Ground state of a quantum graph with three independent loops and five Dirichlet ends

The wires are BE, FI, GJ, JL, BO, KO, LO of length 1; AB, AC, AH, CD, CF, FG, FH, HK, IK, IL, GO, JO of length 2. On each, the Hamiltonian is −d²/dx². At an end marked O, ψ = 0. At the vertices A to L, ψ is continuous and its outgoing slopes add up to zero. Bound the lowest level λ₁.

Bounds are rounded outwards (lower ones down, upper ones up), and the tabulated energies are rounded up. Gaps come from the printed bounds.

The total length is 31, and cutting BE or CD would isolate a part from O, so rearrangement onto an interval with one free end gives λ₁ ≥ π²/3844 ≥ 0.00256.

The torsion function w solves −w″ = 1. Its vertex values, named after the vertices, obey Σ(own − neighbour's)/ℓ = Σℓ/2, summed over a vertex's wires, of lengths ℓ:

3A − B − C − H = 6
−A + 5B − 2E = 4
−A + 3C − D − F = 6
−C + D = 2
−2B + 2E = 1
−C + 5F − G − H − 2I = 7
−F + 4G − 2J = 5
−A − F + 3H − K = 6
−2F + 4I − K − L = 5
−2G + 5J − 2L = 4
−H − I + 4K = 5
−I − 2J + 5L = 4

So (A, B, C, D, E, F, G, H, I, J, K, L) = (340, 150, 417, 461, 161, 318, 176, 321, 261, 138, 173, 125)/22.

wire | ℓ | w, with x from the first end | maximum | ∫w | ∫w²
AB | 2 | 170/11 − 73x/22 − x²/2 | 170/11 at A | 757/33 | 275.58
AC | 2 | 170/11 + 11x/4 − x²/2 | 417/22 at C | 35.08 | 617.24
AH | 2 | 170/11 + 25x/44 − x²/2 | 15.62 at x = 25/44 | 30.71 | 471.79
BE | 1 | 75/11 + x − x²/2 | 161/22 at E | 236/33 | 51.17
CD | 2 | 417/22 + 2x − x²/2 | 461/22 at D | 1339/33 | 823.91
CF | 2 | 417/22 − 5x/4 − x²/2 | 417/22 at C | 34.08 | 584.00
FG | 2 | 159/11 − 49x/22 − x²/2 | 159/11 at F | 763/33 | 274.28
FH | 2 | 159/11 + 47x/44 − x²/2 | 15.03 at x = 47/44 | 29.71 | 441.45
FI | 1 | 159/11 − 23x/11 − x²/2 | 159/11 at F | 437/33 | 175.92
GJ | 1 | 8 − 27x/22 − x²/2 | 8 at G | 7.22 | 52.37
HK | 2 | 321/22 − 26x/11 − x²/2 | 321/22 at H | 763/33 | 274.88
IK | 2 | 261/22 − x − x²/2 | 261/22 at I | 673/33 | 210.67
IL | 2 | 261/22 − 23x/11 − x²/2 | 261/22 at I | 601/33 | 172.25
JL | 1 | 69/11 − x/11 − x²/2 | 69/11 at J | 200/33 | 36.76
BO | 1 | 75/11 − 139x/22 − x²/2 | 75/11 at B | 3.49 | 16.07
GO | 2 | 8 − 3x − x²/2 | 8 at G | 26/3 | 48.27
JO | 2 | 69/11 − 47x/22 − x²/2 | 69/11 at J | 229/33 | 30.68
KO | 1 | 173/22 − 81x/11 − x²/2 | 173/22 at K | 4.02 | 21.28
LO | 1 | 125/22 − 57x/11 − x²/2 | 125/22 at L | 2.92 | 11.24

For a positive function, the least value of −w″/w is a lower bound (Barta), so λ₁ ≥ 1/max w ≥ 0.04772. As a trial state, w gives λ₁ ≤ ∫w/∫w² ≈ 337.65/4589.8, at most 0.07357.

Grounding one more vertex (ψ = 0 there) gives a lowest level of at most λ₂. The new torsion function peaks at 10.35 for A, 18.34 for B, 7.914 for C, 11.22 for D, 19.69 for E, 10.03 for F, 18.15 for G, 13.23 for H, 14.98 for I, 19.32 for J, 17.69 for K and 19.30 for L. With C grounded it has A = 56839/9793, B = 35268/9793, D = 2, E = 80329/19586, F = 65811/9793, G = 50405/9793, H = 76491/9793, I = 66804/9793, J = 43422/9793, K = 48065/9793, L = 38564/9793 and peaks on FH, so Barta gives λ₂ ≥ 0.126.

With more digits, the energy of w is 337.6515/4589.817 ≈ 0.07356535, and its variance is 31/4589.817 − 0.07356535² ≈ 0.00134222. Temple's bound is 0.07356535 − 0.00134222/(0.126 − 0.07356535), so λ₁ ≥ 0.04796, above Barta's 0.04772. Each further step solves −v″ = w and replaces w by v. The table gives its energy and variance, and Temple's bound both with λ₂ ≥ 0.126 and with λ₂ ≥ 0.266, which an exact count of levels proves.

step | upper | variance | lower, with 0.126 | with 0.266 | smaller gap/upper | time so far
1 | 0.07357 | 0.00134222 | 0.04796 | 0.06659 | 9.5% | <1 ms
2 | 0.07080 | 3.4×10⁻⁵ | 0.07018 | 0.07062 | 0.25% | 3 ms
3 | 0.070654 | 2.0×10⁻⁶ | 0.070617 | 0.070643 | 0.016% | 7 ms
4 | 0.07064462 | 1.325×10⁻⁷ | 0.07064222 | 0.07064394 | 0.00096% | 10 ms